Quantum Max Cut on a bipartite graph with 11 vertices and 14 edges

On 11 qubits, hᵢⱼ = (1 − SWAPᵢⱼ)/2 projects on a singlet. Bound the top eigenvalue λ of Σ hᵢⱼ over the 14 edges 1–2, 1–6, 2–3, 2–5, 3–4, 4–5, 5–6, 6–7, 6–11, 7–8, 8–9, 8–11, 9–10, 10–11.

Bounds are rounded outwards (lower ones down, upper ones up). Percentages come from the printed bounds, and the share of λ that the matching achieves is rounded down.

Any state's score bounds λ from below. A maximum cut, {1,3,5,7,9,11} | {2,4,6,8,10}, takes every edge, and scores 14/2 as a product state. Singlets on the matching 2–5, 3–4, 6–11, 7–8, 9–10 leave 1/4 on the other edges, and score 5 + 9/4 = 7.25.

From above, a star of d edges has Σh ≤ (d+1)/2, so the positive parts of 2⟨h⟩ − 1 form a fractional matching. Its dual, yᵢ + yⱼ ≥ 1 with y = 1 on {2,4,6,8,10} (0 elsewhere), gives λ ≤ (14 + 5)/2 = 9.5.

Squares of Hermitian operators are nonnegative, and expand by h² = h and {hᵢⱼ, hᵢₖ} = (hᵢⱼ + hᵢₖ − hⱼₖ)/2. Images are under (1 7)(2 8)(3 9)(4 10)(5 11).
  (2 − (h₁,₂ + h₂,₃ + h₂,₅))² = 4 − 2(h₁,₂ + h₂,₃ + h₂,₅) − 0.5(h₁,₃ + h₁,₅ + h₃,₅), weight 15, 2 images
  (3 − 2(h₃,₄ + h₄,₅))² = 9 − 6(h₃,₄ + h₄,₅) − 2h₃,₅, weight 5, 2 images
  (5 − 2(h₁,₆ + h₅,₆ + h₆,₇ + h₆,₁₁))² = 25 − 10(h₁,₆ + h₅,₆ + h₆,₇ + h₆,₁₁) − 2(h₁,₅ + h₁,₇ + h₁,₁₁ + h₅,₇ + h₅,₁₁ + h₇,₁₁), weight 3
The weighted sum is ≥ 0, with constant 2×15×4 + 2×5×9 + 3×25 = 285. Dropping non-edges, each coefficient of −h should reach 30:
  1–2, 7–8: 15×2 = 30
  1–6, 6–7: 3×10 = 30
  2–3, 8–9: 15×2 = 30
  2–5, 8–11: 15×2 = 30
  3–4, 9–10: 5×6 = 30
  4–5, 10–11: 5×6 = 30
  5–6, 6–11: 3×10 = 30
So λ ≤ 285/30 = 9.5.

Diagonalization certifies 9.19519 ≤ λ ≤ 9.19520. Measured from the lower end, the stars are 3.3% off and these squares 3.3%. At level k of a hierarchy, a semidefinite program finds the best sum of squares of degree-k polynomials in Paulis or swaps:
  Pauli level 1 (30 moments): λ ≤ 14.0001, 52% off
  swap level 1 (540 moments, 0.3 s): λ ≤ 9.2461, 0.55% off
  Pauli level 2 (540 moments, 0.6 s): λ ≤ 9.2140, 0.20% off
  swap level 1 plus products of two edges (1583 moments, 4 s): λ ≤ 9.19560, 0.0045% off

Uncertified ⟨h⟩ at swap level 1 (in brackets, the top eigenstate), for one edge of each symmetry class: 0.67 (0.65) on 1–2, 0.65 (0.64) on 1–6, 0.66 (0.65) on 2–3, 0.64 (0.66) on 2–5, 0.76 (0.78) on 3–4, 0.69 (0.68) on 4–5, 0.56 (0.54) on 5–6.

Total spin 11/2 scores 0. For each lower total spin S, the top eigenvalue, and its bound from swap level 1 with ⟨hS²⟩ = S(S+1)⟨h⟩ imposed:
  S = 9/2, irrep [10,1], dimension 11 − 1 = 10: x/2 ≈ 2.911, where x⁴ − 13x³ + 57x² − 98x + 55 = 0; bound 2.912
  S = 7/2, irrep [9,2], dimension 55 − 11 = 44: 5.205; bound 5.401
  S = 5/2, irrep [8,3], dimension 165 − 55 = 110: 7.057; bound 7.292
  S = 3/2, irrep [7,4], dimension 330 − 165 = 165: 8.279; bound 8.564
  S = 1/2, irrep [6,5], dimension 462 − 330 = 132: 9.195; bound 9.244
Only S = 1/2 has a bound reaching λ.

By the printed squares alone, the matching achieves 7.25/9.5 ≥ 76.3% of λ.